Delsarte–Yudin bounds for 53 particles on the sphere S² with the attractive–repulsive power law r⁴ − 2r³

N = 53 classical particles lie on the unit sphere in ℝ³, and r is the chord between two. The energy E sums r⁴ − 2r³ over all 1378 pairs, and E₀ is its minimum. Particles may coincide.

Bounds, including those on the energy's second difference in N, are rounded outwards (lower ones down, upper ones up). Gaps and the slack on the trial come from the printed bounds, and shares of the slack are rounded so that they add up.

Write r⁴ − 2r³ as f(t), with t = x·y = 1 − r²/2. The zonal polynomials of S² are P₁ = t, P₂ = (3t² − 1)/2, P₃ = (5t³ − 3t)/2, P₄ = (35t⁴ − 30t² + 3)/8, P₅ = (63t⁵ − 70t³ + 15t)/8, … By the addition theorem, each structure factor S_k = 1 + (2/53) Σ_pairs P_k(t) is a sum of squares. For h = Σ c_k P_k,
E = 1404.5 c₀ − 26.5 h(1) + Σ_pairs (f − h) + 26.5 Σ_(k≥1) c_k S_k,
so E₀ ≥ 1404.5 c₀ − 26.5 h(1) if h ≤ f and c₁, c₂, … ≥ 0. Numerically f = −1.07 + 0.229 P₁ + 1.14 P₂ − 0.194 P₃ − 0.0575 P₄ − 0.0234 P₅ − 0.0114 P₆ + … The negative P₃ term rules out h = f.

Linear programs find h, and interval arithmetic proves h ≤ f. The dual optimum (uncertified) gives a particle w partners at each contact point t, and its first negative S_k shows the least degree worth trying next.
degree | t (w) with w ≥ 0.01 | f(t) | lower bound | next S_k ≤ −0.002 (k ≤ 30) | seconds
1 | −0.019 (52) | −1.665 | −2296 | S₂ = −25 | 0.05
2 | −0.333 (39.8), 1 (12.3) | −1.598, 0 | −1683.489 | – | 0.04

The best of 300 descents puts the particles on 4 sites, to within r = 0.02: 1 site holding 14 and 3 sites holding 13. Pairs of sites lie at t = −0.344 (×3), −0.323 (×3). Its S_k start 0.038, 0.0064, 29, 14, 0.035, 21. Its verified energy gives −1683.489 ≤ E₀ ≤ −1683.071. Random positions average −1469.9, so the correlation energy (the amount that the upper bound saves) is 213.2. Relative to the correlation energy, the gap is 287% at degree 1 and 0.20% at 2.

A short certificate is exactly
h = −1.19871 + 0.165 P₁ + 1.0337 P₂,
with h ≤ f proved on 19 subintervals. It has h(1) = −0.00001 against f(1) = 0, so E₀ ≥ −1683.588. Its slack on the trial is 0.517. From unrounded values, the S_k supply 66.4% of that, including S₁ (32.3%) and S₂ (34.1%). The table shares out the rest, assigning the trial's pairs to the nearest local minimum of f − h.
t | P₁, P₂ | f | h | pairs | share of slack
−0.333 | −0.333, −0.334 | −1.59848 | −1.59857 | 1053 | 33.0%
1 | 1, 1 | 0 | −0.00001 | 325 | 0.6%

The same h gives E₀ ≥ −0.599355N² + 0.000005N for every N.
N | lower | trial's sites × occupancy | upper
51 | −1558.923 | 3×13 + 1×12 | −1558.424
52 | −1620.6557 | 4×13 | −1620.5603
53 | −1683.588 | 1×14 + 3×13 | −1683.071
54 | −1747.719 | 2×14 + 2×13 | −1747.066
55 | −1813.049 | 3×14 + 1×13 | −1812.535
With the best bounds for 53, this puts E₀(54) − 2E₀(53) + E₀(52) between −2.3 and −0.6.

Must particles come close? If all pairs have r ≥ r₀, h ≤ f is only needed there, and degree 30 gives E ≥ −1683.178 for r₀ = 0.02 and E ≥ −1681.60 for r₀ = 0.05. The last exceeds the upper bound, so every ground state has a pair with r < 0.05.